A one-dimensional cluster A₃B₂ with contact forces

The real line holds three bosons A of mass 3 and two bosons B of mass 1. H = Σpᵢ²/2mᵢ + Σgᵢⱼδ(xᵢ − xⱼ) over ten pairs (ħ = 1), where g(AA) = −1, g(AB) = −2 and g(BB) = 2. Is A₃B₂ stable, and where is the bottom E of its spectrum?

Decimal bounds, including those on the margin of stability, are rounded outwards (lower ones down, upper ones up). Percentages come from the printed bounds.

A pair of reduced mass μ has the cusp exp(−κ|x|), with κ = −μg: κ(AA) = 1 × 3/2 = 3/2, κ(AB) = 2 × 3/4 = 3/2 and κ(BB) = −2 × 1/2 = −1. So A₂ is bound at −½ × 3/2 × 1 = −3/4 and AB is bound at −½ × 3/2 × 2 = −3/2.

Hall–Post: the internal kinetic energy is the sum of the pairs' relative ones with weights (mᵢ + mⱼ)/11, and each weight divides that pair's energy. Dropping the BB repulsion leaves E ≥ −3 × (3/4)/(6/11) − 6 × (3/2)/(4/11) = −231/8 = −28.8750.

Barta: E is at least the least Hψ/ψ of any positive ψ. The product ψ of the ten cusps cancels every δ, and decays in each gap at the rate a = Σκ of the pairs spanning it. With vᵢ = −∂ᵢ ln ψ/mᵢ, the six orderings up to reflection have
ordering | a | v | Hψ/ψ = −Σ½mv² | probability, rounded to sum to 1
AAABB | 6, 9, 9, 7/2 | −2, −1, 0, 11/2, 7/2 | −6 − 3/2 − 121/8 − 49/8 = −115/4 | 0.1368
AABAB | 6, 9, 13/2, 7/2 | −2, −1, 5/2, 1, 7/2 | −6 − 3/2 − 25/8 − 3/2 − 49/8 = −73/4 | 0.1894
AABBA | 6, 9, 13/2, 6 | −2, −1, 5/2, 1/2, 2 | −6 − 3/2 − 25/8 − 1/8 − 6 = −67/4 | 0.1104
ABAAB | 6, 13/2, 13/2, 7/2 | −2, −1/2, 0, 1, 7/2 | −6 − 1/8 − 3/2 − 49/8 = −55/4 | 0.2622
ABABA | 6, 13/2, 13/2, 6 | −2, −1/2, 0, 1/2, 2 | −6 − 1/8 − 1/8 − 6 = −49/4 | 0.0765
BAAAB | 7/2, 13/2, 13/2, 7/2 | −7/2, −1, 0, 1, 7/2 | −49/8 − 3/2 − 3/2 − 49/8 = −61/4 | 0.2247
The least value, in AAABB, proves E ≥ −115/4 = −28.7500. The probabilities go as 1/Πa, halved for ABABA and BAAAB with no separate mirror image, and averaging with their unrounded values gives E ≤ −23815/1384 ≤ −17.2073.

The v need not be a gradient. Squaring ∂ᵢ + mᵢvᵢ proves E ≥ −max Σ½mv² whenever the separation speeds of two neighbours, before and after their exchange, add up to at least −2g: 2 for AA, 4 for AB and −4 for BB. The optimum rounds to this, with v reversed and negated in mirror images.
ordering | v | Σ½mv²
AAABB | −1.75, −0.75, 0.25, 4.36, 2.36 | 17.82085
AABAB | −2.04, −1.04, 1.54, 1.43, 3.37 | 17.7964
AABBA | −2.03, −1.03, 2.19, 0.19, 2.25 | 17.78255
ABAAB | −2.32, −1.17, 0.25, 1.25, 3.63 | 17.784
ABABA | −2.4, −0.78, 0, 0.78, 2.4 | 17.8884
BAAAB | −3.85, −1, 0, 1, 3.85 | 17.8225
In AAABB, for instance, AA has 2 × 1 = 2, AB has 4.11 − 0.11 = 4 with AABAB and BB has 2 × (−2) = −4. Hence E ≥ −17.8884.

For an upper bound, let the rate in a gap depend freely on the two groups that it separates: a = 6.3 for A–A₂B₂, 3.5 for B–A₃B, 8.9 for A₂–AB₂, 7.1 for AB–A₂B and 8 for B₂–A₃.
ordering | probability | v | Σ½mv² | contacts Σga
AAABB | 0.1716 | −2.1, −13/15, 0.3, 4.5, 3.5 | 24.13 | −6.3 − 8.9 − 16 + 7 = −24.2
AABAB | 0.1933 | −2.1, −13/15, 1.8, 1.2, 3.5 | 17.65 | −6.3 − 17.8 − 14.2 − 7 = −45.3
AABBA | 0.1074 | −2.1, −13/15, 1.8, 0.8, 2.1 | 16.30 | −6.3 − 17.8 + 14.2 − 12.6 = −22.5
ABAAB | 0.2423 | −2.1, −0.8, 0, 1.2, 3.5 | 15.22 | −12.6 − 14.2 − 7.1 − 7 = −40.9
ABABA | 0.0673 | −2.1, −0.8, 0, 0.8, 2.1 | 13.87 | −12.6 − 14.2 − 14.2 − 12.6 = −53.6
BAAAB | 0.2181 | −3.5, −1.2, 0, 1.2, 3.5 | 16.57 | −7 − 7.1 − 7.1 − 7 = −28.2
The unrounded entries give E ≤ −17.4580, and sums of 3, 8 and 24 such functions, with identical particles told apart and then symmetrized, give −17.5149, −17.5639 and −17.5946 (5.0 s).

Against E ≤ −17.5946, relative gaps are 64% for Hall–Post, 63% for Barta and 1.2% for the unrounded v, whose bound is −17.8082 (10 ms). Dropping the BB repulsion lowers that to −20.841. Uncertified, the optimum's multipliers (and the trial state) give probability 0.223 (0.240) to ABAAB, 0.202 (0.204) to BAAAB and 0.197 (0.202) to AABAB, the trial state's three likeliest orderings, while ⟨δ⟩ is 3.02 (3.08) for AA, 2.41 (2.38) for AB and 1.21 (1.30) for BB.

The same bound on the fragments gives thresholds of at least −11.5567 for B + A₃B, at least −7.8469 for A + A₂B₂, at least −6.6208 for AB + A₂B, at least −3.0580 for A₂ + AB₂ and −3 for B₂ + A₃. So A₃B₂ is stable, by at least 6.0379, or about 34% of |E|.